One electron on the bare nuclei of C₂H₃FO₃ (SMILES O=C(O)C(O)F)

The 9 nuclei of C₂H₃FO₃ are fixed by this idealized Z-matrix, in bohr and degrees:
O1
C2 O1 2.3
O3 C2 2.55 O1 120
C4 C2 2.9 O1 127 O3 180
O5 C4 2.65 C2 114 O1 0
F6 C4 2.55 C2 111 O1 120
H7 O3 1.85 C2 104 O1 0
H8 C4 2.05 C2 109 O1 −125
H9 O5 1.85 C4 104 C2 70
One nonrelativistic electron in ℝ³ has H = −½Δ − Σ Zᵢ/rᵢ in atomic units. We enclose the deepest levels of this ion, C₂H₃FO₃⁴⁷⁺.

Bounds are rounded outwards (lower ones down, upper ones up). Percentages come from the printed numbers.

Near a nucleus Z, the other 8 attract by Φ + U₁ + U₂ + …, where the multipole Uₗ has the angular mean square (Mₗrˡ)²/(2l+1), so M₁ is the field. Its 1s level should be near e = −Z²/2 − Φ. Distances are shown rounded, but all sums use them unrounded.
O1: Φ = 6/2.3 + 8/4.20 + 6/4.66 + 8/5.39 + 9/6.36 + 1/4.15 + 1/5.98 + 1/5.41 ≈ 9.291, so e ≈ −41.291. The fields, 1.1 from C2, 0.45 from O3, 0.28 from C4, 0.27 from O5 and 4 more, combine to M₁ = 2.17; M₂ = 0.617 and M₃ = 0.223.
C2: Φ = 8/2.3 + 8/2.55 + 6/2.9 + 8/4.66 + 9/4.50 + 1/3.49 + 1/4.06 + 1/5.03 ≈ 13.136, so e ≈ −31.136. The fields, 1.5 from O1, 1.2 from O3, 0.71 from C4, 0.45 from F6 and 4 more, combine to M₁ = 0.224; M₂ = 0.809 and M₃ = 0.458.
O3: Φ = 8/4.20 + 6/2.55 + 6/4.55 + 8/6.89 + 9/5.36 + 1/1.85 + 1/4.99 + 1/7.31 ≈ 9.294, so e ≈ −41.294. The fields, 0.92 from C2, 0.45 from O1, 0.31 from F6, 0.29 from H7 and 4 more, combine to M₁ = 1.86; M₂ = 0.473 and M₃ = 0.192.
C4: Φ = 8/4.66 + 6/2.9 + 8/4.55 + 8/2.65 + 9/2.55 + 1/6.08 + 1/2.05 + 1/3.58 ≈ 13.024, so e ≈ −31.024. The fields, 1.4 from F6, 1.1 from O5, 0.71 from C2, 0.39 from O3 and 4 more, combine to M₁ = 1.07; M₂ = 0.377 and M₃ = 0.403.
O5: Φ = 8/5.39 + 6/4.66 + 8/6.89 + 6/2.65 + 9/4.16 + 1/8.14 + 1/3.89 + 1/1.85 ≈ 9.280, so e ≈ −41.280. The fields, 0.85 from C4, 0.52 from F6, 0.29 from H9, 0.28 from C2 and 4 more, combine to M₁ = 1.90; M₂ = 0.382 and M₃ = 0.172.
F6: Φ = 8/6.36 + 6/4.50 + 8/5.36 + 6/2.55 + 8/4.16 + 1/7.004 + 1/3.66 + 1/4.29 ≈ 9.010, so e ≈ −49.510. The fields, 0.92 from C4, 0.46 from O5, 0.30 from C2, 0.28 from O3 and 4 more, combine to M₁ = 1.97; M₂ = 0.471 and M₃ = 0.143.

Cutting space into disjoint balls and their exterior, with Neumann conditions, lowers every level. For a nucleus alone in a ball of radius d, the slopes of hydrogen's regular s and p solutions at Zd give floors, in units of Z²: F (d = 1.1) has its first two levels above −0.501×81 and −0.142×81; O (d = 0.7) has its first two levels above −0.503×64 and −0.181×64; C (d = 0.8) has its first two levels above −0.509×36 and −0.193×36; H (d = 0.5) has no level under −3.056. In C2's ball the others attract by at most Σ Z/(distance − 0.8) ≈ 8/1.5 + 8/1.75 + 6/2.1 + 8/3.86 + 9/3.70 + 1/2.69 + 1/3.26 + 1/4.23, which rounds up to 18.2. The exterior's potential is harmonic, so it is lowest on some ball's surface. For each ball, here are that attraction, the floors under its first two levels, and the floor under the potential on its surface.
ball | others | first | second | surface
O1, O3, O5 | 11.6 | −43.8 | −23.2 | −23.1
C2 | 18.2 | −36.6 | −25.2 | −25.7
C4 | 17.9 | −36.3 | −24.9 | −25.4
F6 | 12.8 | −53.4 | −24.4 | −21.0
H9 (the worst H) | 14.8 | −17.9 | – | −16.8
So at most 6 levels lie under ρ = −25.7, set by C2's surface, and the ground energy is at least −53.4, against −1152 for the united atom.

With that count, Temple's lower bound lies about σ²/(−25.7 − e) under the energy of a trial function with variance σ². A plain 1s has σ² ≈ M₁²/Z² + 9M₂²/2Z⁴ + 45M₃²/Z⁶. The factor 1 + Σ Uₗ(1/(lZ²) + r/((l+1)Z)), over l ≤ L, cancels those multipoles and gains about 9M₁²/4Z⁴ + 15M₂²/2Z⁶ + 525M₃²/8Z⁸.
O1: σ² ≈ 2.17²/64 + 0.617²/910 + 0.223²/5825 ≈ 0.074, and with every remainder bounded it is at most 0.075, costing 0.075/15.6 = 0.0048. Polarizing gains 0.0026 + 1.1×10⁻⁵ + 1.9×10⁻⁷, and leaves σ² ≤ 0.00067, 6.8×10⁻⁵, 5.4×10⁻⁵ for L = 1, 2, 3.
C2: σ² ≈ 0.224²/36 + 0.809²/288 + 0.458²/1037 ≈ 0.0039, and with every remainder bounded it is at most 0.0041, costing 0.0041/5.44 = 0.00075. Polarizing gains 8.7×10⁻⁵ + 0.00011 + 8.2×10⁻⁶, and leaves σ² ≤ 0.0027, 0.00027, 2.9×10⁻⁵ for L = 1, 2, 3.
O3: σ² ≈ 1.86²/64 + 0.473²/910 + 0.192²/5825 ≈ 0.054, and with every remainder bounded it is at most 0.055, costing 0.055/15.6 = 0.0035. Polarizing gains 0.0019 + 6.4×10⁻⁶ + 1.4×10⁻⁷, and leaves σ² ≤ 0.00038, 3.8×10⁻⁵, 2.9×10⁻⁵ for L = 1, 2, 3.
C4: σ² ≈ 1.07²/36 + 0.377²/288 + 0.403²/1037 ≈ 0.032, and with every remainder bounded it is at most 0.033, costing 0.033/5.32 = 0.0062. Polarizing gains 0.0020 + 2.3×10⁻⁵ + 6.3×10⁻⁶, and leaves σ² ≤ 0.00064, 0.00026, 6.0×10⁻⁵ for L = 1, 2, 3.
O5: σ² ≈ 1.90²/64 + 0.382²/910 + 0.172²/5825 ≈ 0.057, and with every remainder bounded it is at most 0.057, costing 0.057/15.6 = 0.0037. Polarizing gains 0.0020 + 4.2×10⁻⁶ + 1.2×10⁻⁷, and leaves σ² ≤ 0.00028, 3.8×10⁻⁵, 3.1×10⁻⁵ for L = 1, 2, 3.
F6: σ² ≈ 1.97²/81 + 0.471²/1458 + 0.143²/11810 ≈ 0.048, and with every remainder bounded it is at most 0.048, costing 0.048/23.8 = 0.0020. Polarizing gains 0.0013 + 3.1×10⁻⁶ + 3.1×10⁻⁸, and leaves σ² ≤ 0.00023, 1.6×10⁻⁵, 1.4×10⁻⁵ for L = 1, 2, 3.

Lehmann's method treats the 6 functions together: if (H−λ)(H−ρ) is negative on the span of m of them, m levels lie between λ and ρ. Terms between sites are bounded by Cauchy–Schwarz. This and Ritz's upper bounds take 0.7 s of interval arithmetic. The table has each level's enclosure without polarization, its widths before rounding as L grows, and the best enclosure.
level | near | L=0 | widths at L=1, 2, 3 | best | width/Φ
1 | F6 | [−49.5118, −49.5096] | 9×10⁻⁶, 6×10⁻⁷, 5×10⁻⁷ | [−49.5110300, −49.5110294] | 7×10⁻⁶%
2 | O3 | [−41.2974, −41.2938] | 2×10⁻⁵, 2×10⁻⁶, 2×10⁻⁶ | [−41.295771, −41.295769] | 2×10⁻⁵%
3 | O1 | [−41.2962, −41.2913] | 4×10⁻⁵, 4×10⁻⁶, 3×10⁻⁶ | [−41.294000, −41.293996] | 4×10⁻⁵%
4 | O5 | [−41.2833, −41.2796] | 2×10⁻⁵, 2×10⁻⁶, 2×10⁻⁶ | [−41.281625, −41.281622] | 3×10⁻⁵%
5 | C2 | [−31.13646, −31.13571] | 0.0005, 5×10⁻⁵, 1×10⁻⁵ | [−31.13593, −31.13590] | 0.0002%
6 | C4 | [−31.0300, −31.0237] | 0.0001, 5×10⁻⁵, 2×10⁻⁵ | [−31.02576, −31.02573] | 0.0002%

The O levels spread over at least 0.0141, from O3 up to O5. The C levels spread over at least 0.110, from C2 up to C4. To more digits O1's e is in [−41.2913785, −41.2913784], so level 3 lies between 0.00261 and 0.00263 below it. The balls' −53.4 was 7.9% too low.